Weighted clusters for the spin-1/2 ring-exchange model on the J₁–J₂–J₃ simple cubic lattice, J = (1, 0.5, 0.4), K = 0.05

Spins 1/2 sit on the infinite J₁–J₂–J₃ simple cubic lattice. Its 3D cell has one site (A), and A(1,0,0) is A shifted by (1,0,0) cells. Each cell's 13 bonds form three symmetry classes:
class 1, J₁ = 1: A–A(1,0,0), A–A(0,1,0), A–A(0,0,1) (first neighbours, making a connected net)
class 2, J₂ = 0.5: A–A(1,1,0), A–A(1,−1,0), A–A(1,0,1), A–A(1,0,−1), A–A(0,1,1), A–A(0,1,−1) (second neighbours, making separate nets)
class 3, J₃ = 0.4: A–A(1,1,1), A–A(1,1,−1), A–A(1,−1,1), A–A(1,−1,−1) (third neighbours, making separate nets)
H = Σ J Sᵢ·Sⱼ + K Σ R counts each bond once, with K = 0.05 and ħ = 1. Each cell has a term R on the rings A–A(0,0,1)–A(0,1,1)–A(0,1,0), A–A(0,0,1)–A(1,0,1)–A(1,0,0) and A–A(0,1,0)–A(1,1,0)–A(1,0,0). It is the cyclic permutation of the four spins plus its inverse. Bound the ground-state energy per site, e.

Bounds are rounded outwards (lower ones down, upper ones up). Unless stated otherwise, gaps and percentages come from the printed numbers.

Let c₁, c₂, c₃ be the means of ⟨S·S⟩ over each class and r that of ⟨R⟩ over the rings. Then e = 3c₁ + 3c₂ + 1.6 c₃ + 0.15 r. One bond has S·S = −3/4, 1/4 at total spin 0, 1, with levels −0.75, 0.25 in class 1; −0.375, 0.125 in class 2; −0.3, 0.1 in class 3. R lies between −2 and 2. Term by term, e ≥ −3 × 0.75 − 6 × 0.375 − 4 × 0.3 − 3 × 0.1 = −6.0000.

Any state bounds e from above. These repeat a unit along the given cell vectors, perhaps with commuting or disjoint gates on top, so that interval arithmetic can evaluate them on the infinite lattice.
optimized unit | repeated by | e ≤
two unentangled spins | (1,1,0) (1,0,1) (0,1,1) | −0.4 + 10⁻⁶
one 16-site cluster | (2,2,0) (2,−1,1) (1,−1,−2) | −0.5240
one 16-site cluster joined by four 4-site gates | (2,−2,0) (1,1,2) (1,1,−2) | −0.5585

For Anderson's cluster bound, spread one cell's total couplings, 3 for c₁, 3 for c₂, 1.6 for c₃ and 0.15 for r, over the matching terms in a cluster, to make an operator W. Averaged over its symmetry copies, ⟨W⟩ = e in the ground state, so e ≥ λ for its lowest eigenvalue λ. The weights can be tuned, and other terms added with weights that cancel over equivalent places, since neither changes that average. These are six of 50 clusters tried with tuned weights, each the best trade-off of bound and simplicity in its size range, except V, picked as a weaker contrast:
I, a 7-site simplex: A, A(1,0,0), A(0,−1,0), A(0,0,−1), A(1,−1,0), A(1,0,−1), A(0,−1,−1)
II, a 5-site simplex with four of its 52 neighbours: A, A(1,0,0), A(0,−1,0), A(0,0,−1), A(1,0,−1), A(1,−1,0), A(0,−1,−1), A(1,1,0), A(0,1,−1)
III, a 7-site simplex with four of its 56 neighbours: A, A(1,0,0), A(0,−1,0), A(0,0,−1), A(1,−1,0), A(1,0,−1), A(0,−1,−1), A(1,−1,−1), A(−1,0,0), A(−1,−1,0), A(−1,0,−1)
IV, a triangle with ten of its 42 neighbours: A, A(1,0,0), A(0,0,−1), A(1,0,−1), A(0,1,0), A(0,−1,0), A(−1,0,0), A(0,1,−1), A(0,−1,−1), A(1,1,0), A(1,−1,0), A(1,1,−1), A(1,−1,−1)
V, a class-2 square with seven of its 59 neighbours and two further sites: A, A(1,1,0), A(2,0,0), A(1,−1,0), A(1,0,0), A(1,0,1), A(1,0,−1), A(1,0,2), A(1,0,−2), A(0,1,0), A(0,−1,0), A(2,1,0), A(2,−1,0)
VI, a 6-site simplex with ten of its 54 neighbours: A, A(1,0,0), A(0,−1,0), A(0,0,−1), A(1,0,−1), A(0,−1,−1), A(1,−1,0), A(1,−1,−1), A(−1,0,0), A(0,1,0), A(−1,0,−1), A(0,1,−1), A(1,1,0), A(−1,−1,0), A(1,1,−1), A(−1,−1,−1)

The table has certified lower bounds on e, with the number of free weights in brackets. The gap is from a row's best bound to the best trial state's energy, relative to 0.5960, that state's depth below the infinite-temperature energy 0.0375.
cluster | sites | bonds by class | equal weights | tuned weights | added pair terms | added four-site terms | gap | seconds
I | 7 | 9+9+3 | −1.2117 | −1.2051 (3) | none free | −1.2051 (13) | 108% | <0.1
II | 9 | 11+14+5 | −1.1763 | −1.0250 (16) | none free | −0.9333 (125) | 63% | 0.7
III | 11 | 17+19+7 | −1.0657 | −0.9337 (28) | −0.9307 (32) | not run | 62% | 0.9
IV | 13 | 21+25+10 | −1.0076 | −0.8887 (34) | −0.8853 (45) | not run | 55% | 4
V | 13 | 16+16+8 | −1.4141 | −1.1656 (5) | −1.0857 (9) | −1.0060 (37) | 75% | 3
VI | 16 | 28+34+14 | −0.9701 | −0.8147 (28) | −0.8113 (35) | not run | 42% | 36
On VI, tuned weights close 38% of the gap from −0.9701 and added pair terms 0.83%. The 11 sites of III beat the 13 of V by 0.0753.

Number the sites of V from 1 to 13. Each row's terms share its weight evenly.
for | terms | equal weight | mean in a ground state of that W | tuned weight
c₁ | 1–5, 2–5, 3–5, 4–5 | 0.75 | −0.011 | 0.98
c₁ | 1–10, 1–11, 2–10, 2–12, 3–12, 3–13, 4–11, 4–13 | 1.5 | −0.031 | 0.97
c₁ | 5–6, 5–7 | 0.375 | 0.218 | 1.05
c₁ | 6–8, 7–9 | 0.375 | −0.360 | 0
c₂ | 1–2, 1–4, 2–3, 3–4 | 0.75 | −0.464 | 0.36
c₂ | 1–6, 1–7, 2–6, 2–7, 3–6, 3–7, 4–6, 4–7 | 1.5 | −0.009 | 1.55
c₂ | 5–10, 5–11, 5–12, 5–13 | 0.75 | −0.358 | 1.09
c₃ | 6–10, 6–11, 6–12, 6–13, 7–10, 7–11, 7–12, 7–13 | 1.6 | −0.326 | 1.6
r | 1–10–2–5, 4–5–3–13, 5–2–12–3, 11–1–5–4 | 0.15 | −1.032 | 0.15
Equal weights let c₁ be −0.360 on 6–8 but 0.218 on the equivalent 5–6. Tuning gives these two terms the weights 0 and 0.53, and both means become −0.099 in a mixture of the tuned W's lowest states. For total Sᶻ = 1/2, 3/2, 5/2, 7/2, 9/2, W's lowest levels are −1.1656, −1.1656, −1.1654, −1.0920, −0.6192, and no other sector goes below the least of them. With these rounded weights, interval Cholesky factorization proves W ≥ −1.1657, so e ≥ −1.1657. The table's −1.1656 comes from a separate certificate, with the weights tuned to seven decimals.

That optimum still tells apart operators that the lattice makes equivalent. Added terms equalize the sets (a) and (b) in turn.
set | added terms | mean just before its turn | weight
(a) | S·S on 1–3, 2–4 | 0.146 | −0.042
(a) | S·S on 5–8, 5–9 | −0.063 | −0.631
(a) | S·S on 6–7 | 0.250 | 0.372
(a) | S·S on 10–11, 10–12, 11–13, 12–13 | 0.186 | 0.301
(b) | S·S on 1–8, 1–9, 2–8, 2–9, 3–8, 3–9, 4–8, 4–9 | −0.031 | −0.421
(b) | S·S on 1–12, 1–13, 2–11, 2–13, 3–10, 3–11, 4–10, 4–12 | 0.053 | 0.421
The nine earlier weights are now 1.213, 0.601, 1.097, 0.089, 0.293, 1.608, 1.099, 1.6, 0.15. With this rounding, W ≥ −1.0859, so e ≥ −1.0859, a gain of 0.0798. With unrounded weights, the two steps bring 78% and 22% of the gain. The table's −1.0857 comes from a separate certificate, with the weights tuned to seven decimals.

The best lower bound is the table's entry for VI with added pair terms, whose certificate isn't printed. So −0.8113 ≤ e ≤ −0.5585, which is 0.1585 to 0.4113 below the unentangled state's −0.4.
uncertified mean | optimum of cluster VI | best trial state | difference × coefficient in e
c₁ | −0.1154 | −0.2824 | −0.5010
c₂ | 0.0156 | 0.1919 | 0.5289
c₃ | −0.2625 | −0.1843 | 0.1251
r | −0.6133 | 0.0531 | 0.1000
The last column adds up to 0.2530, which differs from cluster VI's gap of 0.2528 owing to rounding.

Retuning cluster IV, without added terms, at other values of K gives these bounds, beside its uncertified means:
K | e ≥ | c₁ | c₂ | c₃ | r
−0.55 | −2.0017 | −0.21 | 0.05 | −0.08 | 0.84
−0.35 | −1.5165 | −0.20 | 0.04 | −0.12 | 0.79
−0.15 | −1.0645 | −0.16 | 0.02 | −0.21 | 0.69
0.25 | −1.5014 | −0.13 | −0.05 | −0.08 | −1.14
0.45 | −2.1920 | −0.13 | −0.05 | −0.06 | −1.16
0.85 | −3.5891 | −0.13 | −0.05 | −0.05 | −1.17
Used as a trial state at another K, the original ground state has energy e + (3r)(K − 0.05), which can't be below that row's bound. Since e ≤ −0.5585, K = 0.85 gives r ≥ (−3.5891 + 0.5585)/2.4 ≥ −1.263 and K = −0.35 gives r ≤ (−1.5165 + 0.5585)/(−1.2) ≤ 0.799.